Positive kernels for the spin-1 chain with XX couplings 2/(r² + 1), a transverse field and single-ion anisotropy

Each site n ∈ ℤ has a spin Sₙ of length 1 (ħ = 1), and

H = Σₙ Σᵣ J(r) (SˣₙSˣₙ₊ᵣ + SʸₙSʸₙ₊ᵣ) + Σₙ [−0.5 [Sᶻₙ + (Sᶻₙ)²]],

with J(r) = 2/(r² + 1) for every r ≥ 1. Bound the ground-state energy per site, e, with no cut-off on the range.

Bounds are rounded outwards (lower ones down, upper ones up), and each term of a lower bound is rounded down. Gaps and percentages come from the printed numbers.

For a block of ℓ adjacent spins with total spin T, let Q(ℓ) = (Tˣ)² + (Tʸ)² ≥ 0. Summed over positions, it holds each pair at distance r < ℓ with weight 2(ℓ − r), and each [(Sˣₙ)² + (Sʸₙ)²] with weight ℓ. Since J = 1, 2/5, 1/5, 2/17, 1/13, 2/37, … is convex, the numbers a(ℓ) = [J(ℓ − 1) − 2J(ℓ) + J(ℓ + 1)]/2 are positive: a(4) = 23/1105, a(5) = 73/8177, a(6) ≈ 0.00441, a(7) ≈ 0.00241, …. Per site, the sum of a(ℓ)Q(ℓ) over ℓ ≥ 4 is ½G(0) [(Sˣₙ)² + (Sʸₙ)²] + Σᵣ G(r) [SˣₙSˣₙ₊ᵣ + SʸₙSʸₙ₊ᵣ], where G equals J for r ≥ 3 and continues inwards along a straight line, G(2) = 24/85, G(1) = 31/85 and G(0) = 38/85. G is called a positive kernel because this operator is nonnegative.

Taking that operator out of H leaves J − G = 54/85 at r = 1 and 2/17 at r = 2, the short-range terms, and the self-energy −(19/85) [(Sˣₙ)² + (Sʸₙ)²]. This is the sum of the translates of

K = (27/85) (Sˣ₁Sˣ₂ + Sʸ₁Sʸ₂ + Sˣ₂Sˣ₃ + Sʸ₂Sʸ₃) + (2/17) (Sˣ₁Sˣ₃ + Sʸ₁Sʸ₃) − (1/6) [Sᶻ₁ + Sᶻ₂ + Sᶻ₃ + (Sᶻ₁)² + (Sᶻ₂)² + (Sᶻ₃)²] − (19/255) [(Sˣ₁)² + (Sʸ₁)² + (Sˣ₂)² + (Sʸ₂)² + (Sˣ₃)² + (Sʸ₃)²],

and so at least K's lowest level per site. The lowest sectors of K begin at −1.216 for total Sᶻ = 0 (7 states), −1.38634 for 1 (6), −1.359 for 2 (3) and −104/85 ≈ −1.224 for 3 (1). So e ≥ −1.3864.

A matrix-product state of bond dimension 24, with blocks of over 49 spins bounded piecewise by Cauchy–Schwarz, gives e ≤ −1.196. It has ⟨Q(4)⟩ = 1.52, ⟨Q(5)⟩ = 2.42, ⟨Q(6)⟩ = 2.16, ⟨Q(7)⟩ = 3.00 and ⟨Q(12)⟩ = 4.01. Its Σ a(ℓ)⟨Q(ℓ)⟩ over 4 ≤ ℓ ≤ 49 is 0.088, which is 46% of the gap from −1.196 down to −1.3864.

Using only blocks with ℓ ≥ 6 gives G(0), …, G(4) ≈ 0.1913, 0.1684, 0.1455, 0.1227, 0.09979, so J − G ≈ 0.8316, 0.2545, 0.0773, 0.0179. Sharing each remaining term unevenly among its copies on five spins gives

K = 0.12 (Sˣ₁Sˣ₂ + Sʸ₁Sʸ₂) + 0.2958 (Sˣ₂Sˣ₃ + Sʸ₂Sʸ₃) + 0.2958 (Sˣ₃Sˣ₄ + Sʸ₃Sʸ₄) + 0.12 (Sˣ₄Sˣ₅ + Sʸ₄Sʸ₅) + 0.06 (Sˣ₁Sˣ₃ + Sʸ₁Sʸ₃) + 0.1345 (Sˣ₂Sˣ₄ + Sʸ₂Sʸ₄) + 0.06 (Sˣ₃Sˣ₅ + Sʸ₃Sʸ₅) + 0.03865 (Sˣ₁Sˣ₄ + Sʸ₁Sʸ₄) + 0.03865 (Sˣ₂Sˣ₅ + Sʸ₂Sʸ₅) + 0.0179 (Sˣ₁Sˣ₅ + Sʸ₁Sʸ₅) − 0.02 Sᶻ₁ − 0.12 Sᶻ₂ − 0.22 Sᶻ₃ − 0.12 Sᶻ₄ − 0.02 Sᶻ₅ − 0.08 (Sᶻ₁)² − 0.1 (Sᶻ₂)² − 0.14 (Sᶻ₃)² − 0.1 (Sᶻ₄)² − 0.08 (Sᶻ₅)² − 0.04 [(Sˣ₁)² + (Sʸ₁)²] − 0.0156 [(Sˣ₃)² + (Sʸ₃)²] − 0.04 [(Sˣ₅)² + (Sʸ₅)²].

The lowest sectors of K begin at −1.233 for total Sᶻ = 0, −1.25085 for 1, −1.248 for 2 and −1.230 for 3. So e ≥ −1.2509 − 0.0003 (rounding of the couplings) = −1.2512.

Below, couplings that fit in a cluster are bounded by minimizing over density matrices with equal left and right marginals. The longer ones are each set to their least value, about −1.414 J(r), or absorbed in a kernel that equals J at those distances. It is the straight line, or an optimized one that may hold any squares of weighted sums of 25 adjacent spins. A gap is the distance to −1.196 as a fraction of that bound's depth below the infinite-temperature energy of −1/3.

spins | ΣJ beyond the cluster | bond by bond | gap | straight line | gap | optimized | gap | its time
3 | 0.75 | −2.333 | 132% | −1.325 | 15% | −1.291 | 11% | 0.1 s
4 | 0.55 | −2.088 | 103% | −1.277 | 9.4% | −1.255 | 6.8% | 0.2 s
5 | 0.44 | −1.823 | 73% | −1.247 | 5.9% | −1.231 | 4.1% | 0.6 s

Altogether −1.231 ≤ e ≤ −1.196. The lower bound comes from the table's optimized entry for five spins, by a separate certificate that is not printed. On five spins the optimized kernel leaves a gap of 0.035, 18 times smaller than the 0.627 from bounding far bonds one by one. The kernels there, and the uncertified means of SˣₙSˣₙ₊ᵣ + SʸₙSʸₙ₊ᵣ, are:

r | J | straight-line G | optimized G | mean with the optimized G | in the trial state
0 | – | 0.191 | 0.128 | – | –
1 | 1.0 | 0.168 | 0.100 | −0.989 | −0.982
2 | 0.40 | 0.146 | 0.079 | 0.844 | 0.778
3 | 0.20 | 0.123 | 0.071 | −0.816 | −0.675
4 | 0.12 | 0.100 | 0.074 | 0.887 | 0.622